The N6–O7 π bond order in 4-nitrophenol from energy bounds alone

4-Nitrophenol, C₆H₅NO₃, has the SMILES Oc1ccc([N+](=O)[O-])cc1, whose order numbers its heavy atoms. It is held planar, with these (y, z) in Å: O1 (−0.12, 3.00), C2 (−0.06, 1.65), C3 (1.16, 0.95), C4 (1.17, −0.44), C5 (−0.05, −1.12), N6 (−0.04, −2.59), O7 (1.05, −3.16), O8 (−1.13, −3.16), C9 (−1.27, −0.44), C10 (−1.27, 0.94), H on O1 (0.77, 3.37). The other hydrogens lie on the outer bisectors, with C–H = 1.09 Å. Ĥ is the Coulomb Hamiltonian of 10 of its 12 valence π electrons (62 electrons in all are frozen) in 8 orbitals: π₂² π₃² π₄² π₅² π₆² of Hartree–Fock (RHF) in 6-31G, and the lowest 3 of the 4 virtual π combinations closest to the STO-3G space. Its rounded integrals define a finite-basis problem, not the continuum one. Energies are in mEh, with totals counted from E(RHF) = −508.797 Eh. The Fock levels are π₂ −627 (61% on O1), π₃ −523 (22% on C5), π₄ −444 (50% each on O7 and O8), π₅ −384 (29% on C3), π₆ −360 (29% on C5), π₇ 89 (30% on N6), π₈ 192 and π₉ 217 (28% on C2). Percentages are uncertified weights of orbitals on atoms and, below, of vectors in excitations i → a of the RHF determinant (only the largest are listed).

ψ is the lowest of 1176 ¹A′ states (in Cs), and A is the N6–O7 π bond order, ½(u†v + v†u) summed over spin, for their atomic p_x orbitals u and v. Operators are projected on these states. Atomic orbitals are the valence STO-3G functions, projected on all valence π orbitals, inactive ones included, and Löwdin-orthogonalized. Enclose ⟨A⟩ in ψ from the concavity of the lowest energy of Ĥ + λA, using a sharp floor under the second level and these trial states, found anew at each λ in fixed orbitals: configuration interaction truncated by excitation rank. Bounds are rounded outwards. Widths are taken from the printed bounds; other table entries, intermediate steps and diagnostics use unrounded values.

As exceptions, the worked example's bounds on ⟨A⟩, its δ, each λ* and ratios quoted in the text come from the printed numbers. The Ritz bound U is rounded up, and Temple's L down.

Shell by shell, RHF gives 0.65002 (frozen electrons) + 2×0.00236 (π₂) + 2×0.01280 (π₃) − 2×0.00113 (π₄) − 2×0.00002 (π₅) − 2×0.00258 (π₆) ≈ 0.6729. A's spectrum lies between A₋ = −0.28 and A₊ = 0.94. With ψ as a trial state, the lowest ¹A′ level of Ĥ + λ(A − 0.67) obeys E₀(λ) ≤ E₀(0) + λ(⟨A⟩ − 0.67). So ⟨A⟩ is enclosed by a Ritz bound U ≥ E₀(0) and Temple's L = E − σ²/(β − E) ≤ E₀(±λ), where E and σ are a trial state's mean energy and spread. β is the second level (at λ = 0, 42% π₅ → π₇) rounded down, and is proved by an untimed Cholesky factorization after lifting the lowest state. λ is in mEh.

CISDT (466 functions) has U = −70.4. At λ = 200, L = −82.34 − 75.716²/(132 + 82.34) ≈ −109.1, so ⟨A⟩ ≥ 0.67 + (−109.1 + 70.4)/200 ≈ 0.47. At λ = −500, L = −99.80 − 55.291²/(179 + 99.80) ≈ −110.8, so ⟨A⟩ ≤ 0.67 + (−70.4 + 110.8)/500 ≈ 0.76.
λ | E | σ | β | L | ⟨A⟩
−2000 | −396.5 | 62.9 | −113 | −410.5 | ≤ 0.85
−1000 | −179.5 | 41.7 | 103 | −185.7 | ≤ 0.79
−500 | −99.8 | 55.3 | 179 | −110.8 | ≤ 0.76
−200 | −73.6 | 68.4 | 200 | −90.8 | ≤ 0.78
−100 | −70.4 | 72.2 | 200 | −89.7 | ≤ 0.87
0 | −70.4 | 75.0 | 195 | −91.7 | –
50 | −71.9 | 75.9 | 190 | −93.9 | ≥ 0.20
100 | −74.3 | 76.4 | 175 | −97.8 | ≥ 0.39
200 | −82.3 | 75.7 | 132 | −109.1 | ≥ 0.47
500 | −145.7 | 60.1 | −42 | −180.5 | ≥ 0.44
1000 | −492.3 | 131 | −320 | −592.5 | ≥ 0.14

Summed over excited states, the uncertified curvature −E₀″(0) is χ = 2×0.0517²/312 (28% π₄ π₆ → π₇²) + 2×0.175²/423 (36% π₄ → π₇) + 2×0.0714²/425 (45% π₅ → π₈) + 2×0.0877²/512 (29% π₄ → π₉) + … ≈ 0.000361. If the uncertainty δ = U − L(0) = 21.3 and χ stayed constant, ±λ would give a width of 2δ/λ + χλ, which is least, 0.25, at λ* = √(42.6/0.000361) ≈ 340. Of the actual 0.29, rounding aside, about 48% comes from the errors of L, 42% from curvature and the rest from the error of U.

For each trial space, trying round λ in a range set by λ*, the excitation gap and A's spread, and with the width in units of 0.0257, the distance from RHF's 0.6729 to the uncertified true 0.6472:
trial | dimension | ms each | δ | λ* | best λ tried | lower | upper | width
RHF | 1 | <0.1 | 290 | 1300 | 200, −500 | A₋ | A₊ | 47
CISD | 136 | 1 | 26 | 380 | 200, −500 | 0.42 | 0.80 | 15
CISDT | 466 | 12 | 21 | 340 | 200, −500 | 0.47 | 0.76 | 11
CISDTQ | 901 | 90 | 0.91 | 71 | 50, −100 | 0.618 | 0.673 | 2.1
CISDTQ5 | 1126 | 180 | 0.41 | 48 | ±50 | 0.629 | 0.664 | 1.4

From CISDT to CISDTQ5, δ shrinks 51-fold and the width 8.3-fold. The RHF value, 0.6729, is first excluded by CISDTQ5, and that proves that correlation in this space lowers ⟨A⟩ by 0.008 to 0.044. Of the uncertified shift, −0.0257, changes of occupation (chiefly π₄ −0.101, π₅ −0.049, π₇ +0.106, π₈ +0.052 and π₉ +0.051) supply −0.0300. The other 0.0043 is off-diagonal, A_pq times the density matrix, with its largest terms from π₆–π₇ (2×0.0475×0.0722 ≈ 0.0069), π₇–π₉ (2×0.148×(−0.0152) ≈ −0.0045) and π₃–π₇ (2×0.0217×0.0434 ≈ 0.0019).